Delsarte–Yudin bounds for 62 axes on ℝP² with the Yukawa repulsion exp(−4r)/r

N = 62 undirected axes in ℝ³ act as classical particles. Two at an angle θ have the distance r = sin θ. The energy E sums exp(−4r)/r over all 1891 pairs, and E₀ is its minimum.

Bounds are rounded outwards (lower ones down, upper ones up). Gaps come from the printed bounds, and shares of the gap are rounded so that they add up.

Write exp(−4r)/r as f(t), with t = cos²θ. The zonal polynomials of ℝP² are P₁ = (3t − 1)/2, P₂ = (35t² − 30t + 3)/8, P₃ = (231t³ − 315t² + 105t − 5)/16, P₄ = (6435t⁴ − 12012t³ + 6930t² − 1260t + 35)/128, P₅ = (46189t⁵ − 109395t⁴ + 90090t³ − 30030t² + 3465t − 63)/256, P₆ = (676039t⁶ − 1939938t⁵ + 2078505t⁴ − 1021020t³ + 225225t² − 18018t + 231)/1024, … By the addition theorem, each structure factor S_k = 1 + (1/31) Σ_pairs P_k(t) is a sum of squares. For h = Σ c_k P_k,
E = 1922 c₀ − 31 h(1) + Σ_pairs (f − h) + 31 Σ_(k≥1) c_k S_k,
so E₀ ≥ 1922 c₀ − 31 h(1) if h ≤ f and c₁, c₂, … ≥ 0.

Where should h touch f? The uniform moments are ⟨t^j⟩ = 1/3, 1/5, 1/7, 1/9, 1/11, 1/13, 1/15, 1/17, 1/19, … If S₁ to S_m vanished, a particle's 61 partners would have Σ t^j = 62⟨t^j⟩ − 1 = 59/3, 57/5, 55/7, 53/9, 51/11, 49/13, 47/15, 45/17, 43/19, … up to j = m. Rule m, the Gauss or Radau quadrature for these sums, puts w partners at each root t of a polynomial. As f's derivatives are nonnegative, its Hermite interpolant there is an h ≤ f. Each has c_k ≥ 0, and proves E₀ ≥ 31 Σ w f. The last column is the rule's own 1 + Σ w P_(m+1)(t), which no real configuration can make negative. All entries are calculated from the unrounded t and w.
m | polynomial | t (w) | f(t) | lower bound | S_(m+1)
1 | 183t − 59 | 0.322 (61) | 0.04514 | 85 | −22
2 | t(295t − 171) | 0 (27.07), 0.580 (33.93) | 0.01832, 0.1153 | 136 | −18
3 | 490t² − 405t + 39 | 0.111 (39.68), 0.715 (21.32) | 0.02443, 0.2217 | 176.6 | −15
4 | t(819t² − 875t + 180) | 0 (17.27), 0.278 (29.08), 0.790 (14.65) | 0.01832, 0.03934, 0.3496 | 204.0 | −13
5 | 10857t³ − 14175t² + 4515t − 205 | 0.054 (28.32), 0.417 (21.89), 0.834 (10.79) | 0.02102, 0.06178, 0.4820 | 221.5 | −11
6 | t(17589t³ − 27027t² + 11655t − 1225) | 0 (12.59), 0.156 (23.02), 0.520 (16.96), 0.861 (8.44) | 0.01832, 0.02756, 0.09044, 0.6025 | 231.96 | −8.9
7 | 109395t⁴ − 192192t³ + 103950t² − 17640t + 455 | 0.031 (21.66), 0.257 (18.79), 0.593 (13.53), 0.876 (7.01) | 0.01982, 0.03686, 0.1220, 0.6966 | 237.44 | −6.6
8 | t(158015t⁴ − 308880t³ + 198198t² − 46200t + 2835) | 0 (9.67), 0.094 (18.34), 0.338 (15.5), 0.638 (11.24), 0.884 (6.25) | 0.01832, 0.02333, 0.04750, 0.1499, 0.7535 | 239.78 | −3.4
9 | 785213t⁵ − 1640925t⁴ + 1171170t³ − 330330t² + 31185t − 441 | 0.017 (16.12), 0.148 (15.31), 0.382 (13.37), 0.656 (10.19), 0.886 (6.01) | 0.01912, 0.02703, 0.05484, 0.1630, 0.7713 | 240.330 | 2.8
At m = 10, the rule has a root outside (0, 1). Rule 9 has S₁₁ = 11, S₁₂ = −6.6, S₁₃ = 0.96, S₁₄ = 0.073, S₁₅ = 0.55.

For an explicit h of degree 5, round the nodes to 0.05, 0.05, 0.4, 0.4, 0.85, 0.85 (doubled where h is tangent). Calculated unrounded and shown to 4 decimals, f's divided differences are
order 0: 0.0208, 0.0208, 0.0583, 0.0583, 0.5485, 0.5485
order 1: 0.0536, 0.107, 0.1989, 1.0894, 4.6605
order 2: 0.1526, 0.2627, 1.9787, 7.9358
order 3: 0.3144, 2.145, 13.238
order 4: 2.2883, 13.8662
order 5: 14.4725
h = 0.0208 + 0.0536(t − 0.05) + 0.1526(t − 0.05)² + 0.3144(t − 0.05)²(t − 0.4) + 2.2883(t − 0.05)²(t − 0.4)² + 14.4725(t − 0.05)²(t − 0.4)²(t − 0.85)
= 0.0142 + 0.2377t − 2.6934t² + 12.836t³ − 23.0386t⁴ + 14.4725t⁵
= 0.1443 + 0.4836 P₁ + 0.5099 P₂ + 0.3869 P₃ + 0.2235 P₄ + 0.0802 P₅.
Here f − h = (t − 0.05)²(t − 0.4)²(t − 0.85)² f⁽⁶⁾(ξ)/720 ≥ 0, h(1) = 1.828 and E₀ ≥ 220.

Rule 9 violates S₁₂ ≥ 0. Linear programs go further, with h ≤ f proved in interval arithmetic.
degree | k > 9 held at S_k ≈ 0 | nearest shells t (w) with w ≥ 0.01, uncertified | lower bound | next S_k ≤ −0.002 (k ≤ 28) | seconds
12 | 12 | 0.393 (12.61), 0.658 (10), 0.887 (5.99) | 240.376 | S₁₃ = −6.3 | 0.04
13 | 12, 13 | 0.421 (10.05), 0.663 (9.61), 0.887 (5.95) | 240.437 | S₁₄ = −5.7 | 0.05
14 | 12, 13, 14 | 0.486 (5.72), 0.67 (8.82), 0.887 (5.9) | 240.503 | S₁₅ = −4.9 | 0.04
15 | 12, 13, 14, 15 | 0.555 (4.9), 0.682 (7.33), 0.888 (5.85) | 240.559 | S₁₆ = −3.7 | 0.04
28 | 12, 13, 14, 15, 16, 17, 20, 23, 24, 25, 26 | 0.609 (6.4), 0.703 (4.61), 0.888 (5.79) | 240.607 | – | 0.08

The best of 1000 numerical descents has, numerically, the point group D2h, 22 kinds of site and the Delaunay coordinations 5 (×8), 6 (×52), 7 (×2), with t from 0 to 0.908. Its verified energy gives 240.607 ≤ E₀ ≤ 241.066. Relative to the upper bound, the gap is 65% at degree 1, 44% at 2, 27% at 3, 15% at 4, 8.1% at 5, 3.8% at 6, 1.5% at 7, 0.53% at 8, 0.31% at 9, 0.29% at 12, 0.26% at 13, 0.23% at 14, 0.21% at 15 and 0.19% at 28.

Of the remaining gap of 0.459, Σ (f − h) supplies 49.9% (all shares are uncertified, and from unrounded values). Here the trial's pairs are assigned to the relaxed optimum's nearest shell in t, for the first 7 of 11:
r | partners, relaxed | partners, trial | share of gap
0.334 | 5.79 | 5.9 | 46.5%
0.545 | 4.61 | 4.97 | 2.9%
0.625 | 6.40 | 6.55 | 0.5%
0.767 | 6.83 | 4.19 | under 0.1%
0.811 | 3.01 | 6.06 | under 0.1%
0.849 | 5.50 | 5.52 | under 0.1%
0.919 | 6.58 | 4.06 | under 0.1%
The S_k supply 50.1%, with 19.9% from those that the next table leaves out. Forbidding P_k at degree 28 adds the last column to the relative gap. A 0 means zero within the solvers' tolerance.
k | c_k | relaxed S_k | trial S_k | share of gap | loss
1 | 0.603 | 0 | 2.2×10⁻⁵ | 0.1% | 82%
2 | 0.676 | 0 | 5.7×10⁻⁵ | 0.3% | 58%
7 | 0.0836 | 0 | 0.0036 | 2.1% | 2.9%
8 | 0.0334 | 0 | 0.035 | 8.0% | 1.1%
9 | 0.00842 | 0 | 0.14 | 7.7% | 0.23%
10 | 0 | 5.3 | 5.8 | 0% | 0
11 | 0 | 3.6 | 2.2 | 0% | 0
12 | 0.00234 | 0 | 0.35 | 5.6% | 0.070%
13 | 0.00379 | 0 | 0.25 | 6.4% | 0.058%

No slack term can exceed the gap, so a ground state has every r ≥ 0.19 (by interval bounds on the last f − h; the trial's least is 0.303) and S₁ ≤ 0.459/(31c₁) ≤ 0.025.